A characteristic polynomial for the spin-1/2 XXZ model on the complete bipartite graph of 3 + 4 sites

The bonds ⟨ij⟩ are 1–4, 1–5, 1–6, 1–7, 2–4, 2–5, 2–6, 2–7, 3–4, 3–5, 3–6, 3–7. H = Σ J [SᵢˣSⱼˣ + SᵢʸSⱼʸ + Δ SᵢᶻSⱼᶻ], in the sector whose total Sᶻ is N below its maximum. Enclose the lowest eigenvalue E₀ for
  (a) N = 3; J = 4; Δ = 1
  (b) N = 3; J = 4; Δ = 1/2
  (c) N = 3; J = 4; Δ = 3
  (d) N = 3; J = 4; Δ = −2

Bounds are rounded outwards (lower ones down, upper ones up). Percentages come from the rounded numbers as printed.

(a) Turn sites 1, 2 and 3 by π about z, which reverses the sign of the transverse terms (Marshall). No off-diagonal element is positive, so by Perron–Frobenius some ground state is nonnegative and has every symmetry. Up to the site permutations (4 5 6 7), (1 2), (1 3) and (4 5), the amplitudes (with their weights) are ψ₁ on ↓↓↓↑↑↑↑ (1), ψ₂ on ↓↓↑↓↑↑↑ (12), ψ₃ on ↓↑↑↓↓↑↑ (18), ψ₄ on ↑↑↑↓↓↓↑ (4). The weight w counts the configurations that share an amplitude. H is symmetric for the squared norm Σ wψ², and ⟨H⟩ = Σ wψ(Hψ)/Σ wψ². On the amplitudes, H acts as
  (Hψ)₁ = −12ψ₁ − 24ψ₂
  (Hψ)₂ = −2ψ₁ − 2ψ₂ − 12ψ₃
  (Hψ)₃ = −8ψ₂ − 4ψ₄
  (Hψ)₄ = −18ψ₃ − 6ψ₄
The sums of the principal minors, size by size, are −12 − 2 − 6 = −20; −24 + 72 − 96 + 12 − 72 = −108; 1152 + 144 + 864 + 720 = 2880; −5184. So q(x) = det(x − H) = x⁴ + 20x³ − 108x² − 2880x − 5184 = (x − 12)(x + 2)(x + 12)(x + 18). The lowest root is E₀ = −18.

(b) Now
  (Hψ)₁ = −6ψ₁ − 24ψ₂
  (Hψ)₂ = −2ψ₁ − ψ₂ − 12ψ₃
  (Hψ)₃ = −8ψ₂ − 4ψ₄
  (Hψ)₄ = −18ψ₃ − 3ψ₄
The minors add to −6 − 1 − 3 = −10; −42 + 18 − 96 + 3 − 72 = −189; 576 + 126 + 432 + 360 = 1494; 1296. So q(x) = x⁴ + 10x³ − 189x² − 1494x + 1296.

Expand about a whole number just below the spectrum: q(−16 + u) = u⁴ − 54u³ + 867u² − 4150u + 1392. The roots u are real because H is Hermitian, and positive because the signs alternate. With cₖ the coefficient of uᵏ, Σ 1/u = −c₁/c₀ and Σ 1/u² = (c₁² − 2c₀c₂)/c₀², and each sum exceeds the term of the lowest root. Σ 1/u = 2075/696 gives E₀ ≥ −15.6646 (Newton's step), and Σ 1/u² = (4150² − 2·1392·867)/1392² gives E₀ ≥ −16 + 1392/√14808772 ≥ −15.6383. The quotient of the sums is a weighted mean of the roots, so E₀ ≤ −16 + 4150·1392/14808772 ≤ −15.6099. The trial state ψ = (12, 5, 4, 6) has Hψ = (−192, −77, −64, −90) and ⟨H⟩ = (−2304 − 4620 − 4608 − 2160)/(144 + 300 + 288 + 144) = −1141/73 ≤ −15.6301.

Hence −15.6383 ≤ E₀ ≤ −15.6301, a gap of 0.085% of the trial energy's depth below the best unsymmetrized configuration (at −6). Numerically (uncertified) E₀ ≈ −15.63778, so the upper bound has 94% of the slack.

(c) Now
  (Hψ)₁ = −36ψ₁ − 24ψ₂
  (Hψ)₂ = −2ψ₁ − 6ψ₂ − 12ψ₃
  (Hψ)₃ = −8ψ₂ − 4ψ₄
  (Hψ)₄ = −18ψ₃ − 18ψ₄
The minors add to −36 − 6 − 18 = −60; 168 + 648 − 96 + 108 − 72 = 756; 3456 − 3024 + 2592 + 2160 = 5184; −74304. So q(x) = x⁴ + 60x³ + 756x² − 5184x − 74304.

Now q(−38 + u) = u⁴ − 92u³ + 2580u² − 22208u + 7168. Σ 1/u = 347/112 gives E₀ ≥ −37.6773, and Σ 1/u² = (22208² − 2·7168·2580)/7168² gives E₀ ≥ −38 + 7168/√456208384 ≥ −37.6645. Their quotient gives E₀ ≤ −38 + 22208·7168/456208384 ≤ −37.6510. The trial state ψ = (12, 1, 0, 0) has Hψ = (−456, −30, −8, 0) and ⟨H⟩ = (−5472 − 360)/(144 + 12) = −486/13 ≤ −37.3846.

Hence −37.6645 ≤ E₀ ≤ −37.6510, a gap of 0.82% of the upper bound's depth below the best unsymmetrized configuration (at −36). Numerically E₀ ≈ −37.6643, so the upper bound has 99% of the slack.

(d) Now
  (Hψ)₁ = 24ψ₁ − 24ψ₂
  (Hψ)₂ = −2ψ₁ + 4ψ₂ − 12ψ₃
  (Hψ)₃ = −8ψ₂ − 4ψ₄
  (Hψ)₄ = −18ψ₃ + 12ψ₄
The minors add to 24 + 4 + 12 = 40; 48 + 288 − 96 + 48 − 72 = 216; −2304 + 576 − 1728 − 1440 = −4896; −31104. So q(x) = x⁴ − 40x³ + 216x² + 4896x − 31104.

Now q(−11 + u) = u⁴ − 84u³ + 2262u² − 19700u + 9057. Σ 1/u = 19700/9057 gives E₀ ≥ −10.5403, and Σ 1/u² = (19700² − 2·9057·2262)/9057² gives E₀ ≥ −11 + 9057/√347116132 ≥ −10.5139. Their quotient gives E₀ ≤ −11 + 19700·9057/347116132 ≤ −10.4859. The trial state ψ = (6, 8, 9, 7) has Hψ = (−48, −88, −92, −78) and ⟨H⟩ = (−288 − 8448 − 14904 − 2184)/(36 + 768 + 1458 + 196) ≤ −10.5061.

Hence −10.5139 ≤ E₀ ≤ −10.5061, a gap of 0.074% of the trial energy's depth below the best unsymmetrized configuration (at 0). Numerically E₀ ≈ −10.51357, so the upper bound has 96% of the slack.